XY triangular-lattice fragment of five spins with a staggered mode

With Pauli matrices X, Y, Z, and no cut-off on the quanta, whose energy is the unit,
H = h + a†a + gV(a + a†), g = 0.3,
h = X₁ + X₂ + X₃ + X₄ + X₅ − 0.5(X₁X₂ + Y₁Y₂ + X₁X₃ + Y₁Y₃ + X₂X₃ + Y₂Y₃ + X₃X₄ + Y₃Y₄ + X₃X₅ + Y₃Y₅ + X₄X₅ + Y₄Y₅),
V = Z₁ − Z₂ − Z₃ + Z₄ + Z₅.
Enclose the lowest energy E.

Bounds are rounded outwards (lower ones down, upper ones up). Gaps come from the printed numbers.

h has the lowest level −8.23985. With |A|² = A†A, dropping |a + gV|² leaves h − 0.09V² ≥ −8.788, where
V² = 5 − 2(Z₁Z₂ + Z₁Z₃ − Z₁Z₄ − Z₁Z₅ − Z₂Z₃ + Z₂Z₄ + Z₂Z₅ + Z₃Z₄ + Z₃Z₅ − Z₄Z₅).
The bound ignores the commutators
C = [h, V] = −2i(Y₁ − Y₂ − Y₃ + Y₄ + Y₅) − 2i(X₁Y₂ − Y₁X₂ + X₁Y₃ − Y₁X₃ − X₃Y₄ + Y₃X₄ − X₃Y₅ + Y₃X₅),
D = [V, C] = −4(X₁ + X₂ + X₃ + X₄ + X₅) + 8(X₁X₂ + Y₁Y₂ + X₁X₃ + Y₁Y₃ + X₃X₄ + Y₃Y₄ + X₃X₅ + Y₃Y₅),
C†C = 52 − 16X₁ − 8(X₂ + X₄ + X₅) − 24X₃ − 8(Y₁Y₂ + Z₁Z₂ + Y₁Y₃ + Z₁Z₃ − X₁X₄ − X₁X₅ − X₂X₃ + Y₂Y₄ + Y₂Y₅ + Y₃Y₄ + Z₃Z₄ + Y₃Y₅ + Z₃Z₅ − X₄X₅) + 16(Y₁Y₄ + Y₁Y₅ + Y₂Y₃ + Y₄Y₅) − 16(X₁Y₂Y₃ + Y₁X₃Y₄ + Y₁X₃Y₅ + X₃Y₄Y₅) + 8(Y₁X₂Y₃ + Y₁Y₂X₃ + X₁Y₂Y₄ − Y₁X₂Y₄ + X₁Y₂Y₅ − Y₁X₂Y₅ + X₁Y₃Y₄ + Y₁Y₃X₄ + X₁Y₃Y₅ + Y₁Y₃X₅ + Y₂X₃Y₄ − Y₂Y₃X₄ + Y₂X₃Y₅ − Y₂Y₃X₅ + Y₃X₄Y₅ + Y₃Y₄X₅) − 8(X₁Y₂X₃Y₄ − X₁Y₂Y₃X₄ − Y₁X₂X₃Y₄ + Y₁X₂Y₃X₄ + X₁Y₂X₃Y₅ − X₁Y₂Y₃X₅ − Y₁X₂X₃Y₅ + Y₁X₂Y₃X₅).

Eigenstates have ⟨[H, Va]⟩ = ⟨(C − V)a − gV²⟩ = 0. Adding cg times this and its adjoint turns the square into |a + g(1 − c)V − gcC|², and leaves h − g²[(1 + c²)V² − c(1 − c)D + c²C†C]. Its lowest level, a lower bound on E for any c, is at least −8.578 at c = 0.05, −8.456 at 0.1, −8.426 at 0.15, −8.494 at 0.2 and −8.669 at 0.25 (near the best of eleven values tried, 10 ms in all). For c = 0.15 the operator is
h − 0.092025V² + 0.011475D − 0.002025C†C.

The adiabatic bound works with the coordinate q = (a + a†)/2 instead. The zero-point energy of an oscillator of frequency κ gives a†a ≥ (1 − κ²)q² − (1 − κ)/2, and what is left can be minimized at each q. The lowest level of h + 0.6qV is concave in q, so it lies above its chords, and its slope is at most 3 in size. At q = 0, ±0.25, …, ±1.75 it is at least −8.24, −8.266, −8.345, −8.474, −8.655, −8.885, −9.163, −9.486. With κ = 0.65 the worst piece is −8.24 − 0.104q + 0.5775q² − 0.175, at q ≈ 0.090, so E ≥ −8.420. A finer and wider grid gives −8.366 at κ = 0.75, and a coherent state at q = 0 gives E ≤ −8.239.

Ritz gives −8.325 with 1 quantum, −8.3359 with 2 and −8.337787 with 4. From below, E ≥ x if every 32×32 pivot Fₙ = h + n − x − (n + 1)g²VFₙ₊₁⁻¹V is positive, where a completed square shows Fₙ ≥ n/2 for large n. With that and Ritz at 21 quanta, E is in [−8.3378207, −8.3378206] (60 ms). Relative to the shift from h's level (≈ 0.0980) the gaps are 459% (square), 90% (commutator) and 29% (adiabatic).

uncertified means | h | V² | D | C†C
lowest level at c = 0 | −8.18 | 6.76 | 56.38 | 129.40
at c = 0.15 | −8.22 | 6.20 | 55.97 | 137.34
Ritz state, with ⟨a†a⟩ ≈ 0.033 | −8.14 | 5.92 | 54.85 | 146.28

As g varies, with the lower bounds on the left:
g | square | commutator (c) | adiabatic (κ) | E | coherent state
0.075 | −8.271 | −8.251 (0.15) | −8.248 (0.985) | [−8.246, −8.245] | −8.239
0.15 | −8.367 | −8.284 (0.15) | −8.270 (0.94) | [−8.262, −8.261] | −8.239
0.225 | −8.534 | −8.340 (0.15) | −8.315 (0.85) | [−8.292, −8.291] | −8.239
0.3 | −8.788 | −8.426 (0.15) | −8.366 (0.75) | [−8.338, −8.337] | −8.239
0.45 | −9.681 | −8.761 (0.15) | −8.605 (0.3) | [−8.539, −8.538] | −8.239
0.6 | −11.605 | −10.571 (0.1) | −10.800 (0.05) | [−10.371, −10.370] | −10.302